Grand potential of free fermions on the square-centred square–octagon lattice with two types of bond at T = 1/2

The infinite square-centred square–octagon lattice has sites A to E in each cell (r₁,r₂). With a bare letter meaning cell 0, the bonds of type 1 are the translates of A–C, A–E(0,−1), B–C, B–D(−1,0), C–D and C–E; those of type 2 are the translates of A–B, A–D, B–E and D–E. Spinless fermions hop with the one-particle matrix h, whose elements are −3 on type 1 and −1 on type 2, at zero chemical potential. With Boltzmann's constant 1, bound W = −T ln 2 − Ω, where Ω is the grand potential per site.

Bounds are rounded outwards (lower ones down, upper ones up), and the gaps between them come from the printed numbers.

Over h's eigenvalues ε, Ω = ⟨ε⟩/2 − T⟨ln 2cosh(ε/2T)⟩. So W is the mean of g(x) = (1/2) ln cosh(√x) over the spectrum of x = h². As a sum of T ln(1 + x/ν²) over Matsubara frequencies ν, g has derivatives of alternating sign. The absolute entries of h map the site weights (3, 3, 4, 3, 3) to (27, 27, 36, 27, 27), at most 9 times as much, so x ≤ 81.

Summing the squares in a row of hᵏ gives the diagonal of h²ᵏ.
At A, B, D and E, h²: 2×3² + 2×1² = 20; h⁴: 20² + 11² + 3×9² + 6² + 4×3² = 836; h⁶: 147² + 93² + 2×58² + 2×36² + 2×33² + 4×27² + 18² + 4×9² + 4×3² = 45356.
At C, h²: 4×3² = 36; h⁴: 36² + 4×9² + 4×6² = 1764; h⁶: 4×147² + 72² + 4×27² + 4×18² + 8×9² = 96480; h⁸: 1764² + 4×564² + 4×540² + 4×108² + 12×99² + 8×27² = 5720580.

For k = 0, 1, …, the moments mₖ = ⟨xᵏ⟩ begin 1, 116/5, 5108/5, 277904/5, 16747604/5, 1073454656/5, 71693105168/5. The means of (81 − x)xᵏ begin 289/5, 4288/5, 135844/5, 1152524, 283101268/5, 15256721968/5.

A Gauss, Radau or Lobatto rule replaces the spectrum by a few weighted nodes with the same moments up to order K, fixing none, one or both ends of x's range as nodes. The others are the roots of a polynomial that is orthogonal under the weight which vanishes at those ends. The rule integrates a Hermite interpolant of g, whose remainder has one sign, so rules with a node at 0 give lower bounds and the others upper bounds.
K = 1: Lobatto gives (289/405) g(0) + (116/405) g(81), so W ≥ 1.189.
   Gauss gives g(116/5), so W ≤ 2.062.
K = 2: Radau gives 0.4731 g(0) + 0.5269 g(1277/29), so W ≥ 1.565.
   Radau gives 0.8736 g(4288/289) + 0.1264 g(81) ≈ 1.380 + 0.525, so W ≤ 1.905.
K = 3: Lobatto gives 0.3794 g(0) + 0.54888 g(31.680) + 0.07175 g(81) ≈ 0 + 1.354 + 0.298, so W ≥ 1.652.
   Gauss, from the roots of 1007x² − 66416x + 512100, gives 0.70317 g(8.9157) + 0.296829 g(57.0386) ≈ 0.80700 + 1.01801, so W ≤ 1.826.
K = 4: Radau, from the roots of 42675x² − 3633253x + 57750889, gives 0.2953 g(0) + 0.5110 g(21.15) + 0.19368 g(63.989) ≈ 0 + 0.9979 + 0.7075, so W ≥ 1.705.
   Radau, from the roots of 579777x² − 30080503x + 173792284, gives 0.6119 g(6.623) + 0.34383 g(45.260) + 0.04427 g(81) ≈ 0.5771 + 1.0374 + 0.1839, so W ≤ 1.799.

Gaps are relative to the last row's midpoint, W ≈ 1.76, and some odd K are skipped.
K | W ≥ | W ≤ | gap/W
5 | 1.728 | 1.783 | 3.1%
6 | 1.744 | 1.776 | 1.8%
7 | 1.751 | 1.771 | 1.1%
8 | 1.755 | 1.768 | 0.74%
10 | 1.7589 | 1.7639 | 0.28%
12 | 1.7603 | 1.7625 | 0.13%
14 | 1.76107 | 1.76196 | 0.051%
16 | 1.76134 | 1.76174 | 0.023%
18 | 1.76144 | 1.76163 | 0.011%
20 | 1.761492 | 1.761571 | 0.0045%
These rules and 20 exact moments took 0.3 s. The high-temperature series begins 29/5 − 1277/30 + 138952/225 − 71177317/6300 ≈ −10717, with growing terms. Over a range of T, K = 8 gives:
T | W ≥ | W ≤
2 | 1.078611 | 1.078618
1 | 1.4820 | 1.4831
1/2 | 1.755 | 1.768
1/4 | 1.902 | 1.935
1/8 | 1.977 | 2.021

The derivatives of ½√x tanh(√x/2T) and of √x alternate too. At K = 20, the first gives the energy −2.06859 ≤ ⟨H − μN⟩ ≤ −2.06801 per site, hence for the entropy s = (⟨H − μN⟩ − Ω)/T, 0.0789 ≤ s ≤ 0.0803. The second gives −2.0936 ≤ Ω ≤ −2.0842 at T = 0.